Weighted Anderson clusters for a spin-½ Heisenberg strip with two sites, one pentagon and one hexagon per cell

Each cell n ∈ ℤ has spins aₙ and bₙ of length ½ (ħ = 1), and

H = Σₙ [aₙ·bₙ + bₙ·aₙ₊₁ + aₙ·aₙ₊₂].

Bound the ground-state energy per cell, e, by sharing each coupling among its copies in a finite cluster, equally and then optimally.

Gaps come from the printed, rounded bounds.

If the translates of K add up to H, then e is at least K's lowest level. All bounds are verified and rounded outwards. On the consecutive sites a₁, b₁, a₂, b₂, a₃ (written a₁…a₃), equal shares give

K = (1/2) (a₁·b₁ + a₂·b₂ + b₁·a₂ + b₂·a₃) + a₁·a₃.

The sectors of K begin at −(2 + √10)/4 ≈ −1.291 for total spin ½ (5 multiplets), −0.576 for 3/2 (4) and 0.75 for 5/2 (1). So e ≥ −1.291.

The lowest multiplet has ⟨a₁·b₁⟩ = −0.08 and ⟨a₂·b₂⟩ = −0.49; ⟨b₁·a₂⟩ = −0.49 and ⟨b₂·a₃⟩ = −0.08. To first order, moving part of a positive coupling to a copy with a higher mean raises the level. Optimizing and rounding gives

K = 0.65 a₁·b₁ + 0.35 a₂·b₂ + 0.35 b₁·a₂ + 0.65 b₂·a₃ + a₁·a₃.

The sectors of K begin at −1.1883 for total spin ½, −0.688 for 3/2 and 0.75 for 5/2. So e ≥ −1.189. This cluster's −1.18001 in the table below uses the shares before rounding.

Matrix-product states of bond dimension χ give e ≤ −0.799 (χ = 2), −0.881 (χ = 4), −0.908 (χ = 8), −0.928 (χ = 16), −0.932 (χ = 32) and −0.933 (χ = 48). For 12 of the 19 clusters tried, picked by their results, the table has the lower bound with equal shares, that level's total spin, and the bound with optimized shares. A gap is the distance to −0.933 as a fraction of |e| ≈ 0.933.

cluster | spins | states | equal shares | total spin | gap | optimized | gap | time
a₁…a₃ | 5 | 32 | −1.291 | ½ | 38% | −1.18001 | 26% | 0.02 s
a₁…b₃ | 6 | 64 | −1.260 | 1 | 35% | −1.161 | 24% | 0.02 s
a₁…a₄ | 7 | 128 | −1.154 | ½ | 24% | −1.117 | 20% | 0.03 s
a₁…b₄ | 8 | 256 | −1.132 | 0 | 21% | −1.105 | 18% | 0.1 s
a₁…a₅ | 9 | 512 | −1.070 | ½ | 15% | −1.019 | 9.2% | 0.1 s
a₁…b₅ | 10 | 1024 | −1.081 | 0 | 16% | −1.019 | 9.2% | 0.3 s
a₁…a₆ | 11 | 2048 | −1.032 | ½ | 11% | −0.993 | 6.4% | 0.3 s
a₁…b₆ | 12 | 4096 | −1.048 | 0 | 12% | −0.993 | 6.4% | 1 s
a₁…a₇ | 13 | 8192 | −1.013 | ½ | 8.6% | −0.973 | 4.3% | 1 s
b₁…b₇ | 13 | 8192 | −1.042 | ½ | 12% | −0.992 | 6.3% | 2 s
a₁…b₇ | 14 | 16384 | −1.019 | 0 | 9.2% | −0.973 | 4.3% | 4 s
b₁…a₈ | 14 | 16384 | −1.019 | 0 | 9.2% | −0.973 | 4.3% | 4 s

So −0.973 ≤ e ≤ −0.933. The lower bound comes from the row a₁…a₇, by a separate certificate that is not printed. Optimized, a₁…a₆ already beats the −1.013 of 13 spins with equal shares. The cluster b₁…b₇, which cuts a₁·b₁, a₀·a₂, a₁·a₃ on the left and b₇·a₈, a₆·a₈, a₇·a₉ on the right, leaves an optimized gap of 0.059, which is 1.5 times the 0.040 of a₁…a₇, which cuts b₀·a₁, a₋₁·a₁, a₀·a₂ on the left and a₇·b₇, a₆·a₈, a₇·a₉ on the right. On a₁…a₆ optimizing gains 0.039. With the rest kept equal, reweighting aₙ·bₙ alone recovers 31% of the unrounded gain; bₙ·aₙ₊₁ alone, 31%; aₙ·aₙ₊₂ alone, 8% (separate gains need not add up).

On b₁…a₈, the rounded shares below, listed from left to right, prove e ≥ −0.975. This cluster's −0.973 in the table above uses the shares before rounding. At the optimum, some state of the lowest level gives all copies of a term one mean. The means are uncertified.

term | copies' means at equal shares | new shares | common mean at the optimum | trial state
aₙ·bₙ | −0.31, −0.36, −0.45, −0.38, −0.41, −0.38 | 0.04, 0.14, 0.26, 0.29, 0.21, 0.06 | −0.336 | −0.454
bₙ·aₙ₊₁ | −0.57, −0.44, −0.27, −0.19, −0.24, −0.16, −0.48 | 0, 0.07, 0.21, 0.29, 0.26, 0.13, 0.04 | −0.333 | −0.231
aₙ·aₙ₊₂ | −0.21, −0.29, −0.29, −0.40, −0.31 | 0.15, 0.21, 0.29, 0.21, 0.14 | −0.304 | −0.248

Periodic rings have the uncertified energies per cell −0.9410 for 6 cells (inside [−0.973, −0.933]), −0.9156 for 7 (above) and −0.9376 for 8 (inside).

With coupling J on aₙ·aₙ₊₂, the cluster a₁…a₃ has these rounded best shares. The upper bounds use χ ≤ 16.

J | equal-share bound | shares of aₙ·bₙ | bₙ·aₙ₊₁ | e ≥ | e ≤
0.25 | −0.9375 | 0.35, 0.65 | 0.65, 0.35 | −0.888 | −0.863
0.5 | −0.935 | 0.5, 0.5 | 0.5, 0.5 | −0.935 | −0.855
1.5 | −1.656 | 0.7, 0.3 | 0.3, 0.7 | −1.491 | −1.066
2 | −2.025 | 0.75, 0.25 | 0.25, 0.75 | −1.811 | −1.241